The order of levels in a quadratic-plus-quartic potential in three dimensions

(a) A particle in three dimensions has H = −∇² + V with V = 9r⁴ + 9r² (ħ²/2m = 1). Let E(n, ℓ) be the level with n radial nodes and angular momentum ℓ ≥ 0. Place E(1, 0) among the nodeless levels E(0, ℓ).
(b) Place E(1, 1) among the nodeless levels E(0, ℓ). The rest is as in (a).

Bounds are rounded outwards (lower ones down, upper ones up). Percentages come from the rounded numbers as printed.

(a) Sector ℓ = 0. Here ∇²ψ = ψ″ + 2ψ′/r, with weight r². Let ξ = P exp(−∫W dr) have one node. States that vanish at ξ's node form a subspace of codimension one, on which Barta's argument works on each side, so E(1, 0) ≥ inf U with U = Hξ/ξ = V + div W − W² + (2WP′ − ∇²P)/P and div W = W′ + 2W/r. W is chosen to cancel the pole, and primes mean d/dr. Take P = r² − 1/3 and W = 9r/2. Then
  2WP′ − ∇²P = 18r² − 6 = 18(r² − 1/3)
  V + div W − W² = 9r⁴ − 45r²/4 + 27/2
  U = 9r⁴ − 45r²/4 + 63/2
  U − 1791/64 = 9r⁴ − 45r²/4 + 225/64 = 9(r² − 5/8)² ≥ 0
so E(1, 0) ≥ 1791/64 > 27.98.

Take φ = e^(−5r²/2) and the orthogonal χ = (r² − 3/10)φ. Matrix elements are taken as (g, Hh) = ∫(g′h′ + Vgh). Averaging over the normalized φ², ⟨rⁿ⁺²⟩/⟨rⁿ⟩ = (n + 3)/10, so ⟨r²⟩ = 3/10, ⟨r⁴⟩ = 3/20, ⟨r⁶⟩ = 21/200 and ⟨r⁸⟩ = 189/2000. Then
  (φ, Hφ) = ⟨9r⁴ + 34r²⟩ = 27/20 + 51/5 = 231/20
  (φ, Hχ) = ⟨9r⁶ + 313r⁴/10 − 101r²/5⟩ = 189/200 + 939/200 − 303/50 = −21/50
  (χ, Hχ) = ⟨9r⁸ + 143r⁶/5 − 3959r⁴/100 + 653r²/50⟩ = 1701/2000 + 3003/1000 − 11877/2000 + 1959/500 = 1833/1000
  ‖χ‖² = ⟨r⁴ − 3r²/5 + 9/100⟩ = 3/20 − 9/50 + 9/100 = 3/50
The Ritz values solve (E − 231/20)(E − 611/20) = 147/50, so E(0, 0) ≤ 421/20 − √((19/2)² + 147/50) < 11.40 and E(1, 0) ≤ 421/20 + √((19/2)² + 147/50) < 30.71.

Sector ℓ = 1, where ψ = rf(r) times a harmonic and the weight is r⁴. The state f = e^(−ar²/2) has ⟨rⁿ⁺²⟩/⟨rⁿ⟩ = (n + 5)/(2a), and kinetic energy 5a/2. So ⟨H⟩ = 5a/2 + 315/(4a²) + 45/(2a), which has a minimum near a = 4.73, and a = 5 gives E(0, 1) ≤ 25/2 + 63/20 + 9/2 = 403/20 = 20.15.

Sector ℓ = 3, where ψ = r³f(r) times a harmonic and the weight is r⁸. Here H ≥ inf U with U = V + div W − W² and div W = W′ + 8W/r. For W = 5r,
  div W = 45 and W² = 25r²
  U = 9r⁴ − 16r² + 45
  U − 341/9 = 9r⁴ − 16r² + 64/9 = 9(r² − 8/9)² ≥ 0
so E(0, 3) ≥ 341/9 > 37.88.

So E(0, 1) < E(1, 0) < E(0, 3), with 27.98 ≤ E(1, 0) ≤ 30.71, a width of 14% of its numerical height above E(0, 0). These bounds don't place E(0, 2). Numerically (uncertified), E(1, 0) ≈ 30.563, E(0, 0) ≈ 11.373, E(0, 1) ≈ 20.040, E(0, 2) ≈ 29.387 and E(0, 3) ≈ 39.318.

(b) Sector ℓ = 1. Writing ψ = rYf(r), with Y a spherical harmonic, makes f a radial function in 5 dimensions, with ∇²f = f″ + 4f′/r and weight r⁴. The harmonic potential V₀ = 25r² has levels eₙ = 5(4n + 5). Since
  V − V₀ + 64/9 = 9r⁴ − 16r² + 64/9 = 9(r² − 8/9)² ≥ 0
min–max gives E(1, 1) ≥ 45 − 64/9 = 341/9.

Take φ = r^(1/4) e^(−11r²/4) and the orthogonal χ = (r² − 1/2)φ. Averaging over the normalized φ², ⟨rⁿ⁺²⟩/⟨rⁿ⟩ = (2n + 11)/22, so ⟨1/r²⟩ = 22/7, ⟨r²⟩ = 1/2, ⟨r⁴⟩ = 15/44, ⟨r⁶⟩ = 285/968 and ⟨r⁸⟩ = 6555/21296. Then
  (φ, Hφ) = ⟨9r⁴ + 157r²/4 − 11/4 + 1/(16r²)⟩ = 135/44 + 157/8 − 11/4 + 11/56 = 6203/308
  (φ, Hχ) = ⟨9r⁶ + 139r⁴/4 − 267r²/8 + 31/16 − 1/(32r²)⟩ = 2565/968 + 2085/176 − 267/16 + 31/16 − 11/112 = −298/847
  (χ, Hχ) = ⟨9r⁸ + 121r⁶/4 − 247r⁴/4 + 229r²/8 − 5/4 + 1/(64r²)⟩ = 58995/21296 + 285/32 − 3705/176 + 229/16 − 5/4 + 11/224 = 139269/37268
  ‖χ‖² = ⟨r⁴ − r² + 1/4⟩ = 15/44 − 1/2 + 1/4 = 1/11
The Ritz values solve (E − 6203/308)(E − 139269/3388) = 88804/65219, so E(0, 1) ≤ 103751/3388 − √((2537/242)² + 88804/65219) < 20.08 and E(1, 1) ≤ 103751/3388 + √((2537/242)² + 88804/65219) < 41.18.

Sector ℓ = 2, where ψ = r²f(r) times a harmonic and the weight is r⁶. The state f = e^(−ar²/2) has ⟨rⁿ⁺²⟩/⟨rⁿ⟩ = (n + 7)/(2a), and kinetic energy 7a/2. So ⟨H⟩ = 7a/2 + 567/(4a²) + 63/(2a), which has a minimum near a = 5.02, and a = 5 gives E(0, 2) ≤ 35/2 + 567/100 + 63/10 = 2947/100 = 29.47.

Sector ℓ = 4, where ψ = r⁴f(r) times a harmonic and the weight is r¹⁰. Here H ≥ inf U with U = V + div W − W² and div W = W′ + 10W/r. For W = 5r,
  div W = 55 and W² = 25r²
  U = 9r⁴ − 16r² + 55
  U − 431/9 = 9r⁴ − 16r² + 64/9 = 9(r² − 8/9)² ≥ 0
so E(0, 4) ≥ 431/9 > 47.88.

So E(0, 2) < E(1, 1) < E(0, 4), with 37.88 ≤ E(1, 1) ≤ 41.18, a width of 16% of its numerical height above E(0, 1). These bounds don't place E(0, 3). Numerically (uncertified), E(1, 1) ≈ 41.042, E(0, 1) ≈ 20.040, E(0, 2) ≈ 29.387, E(0, 3) ≈ 39.318 and E(0, 4) ≈ 49.767.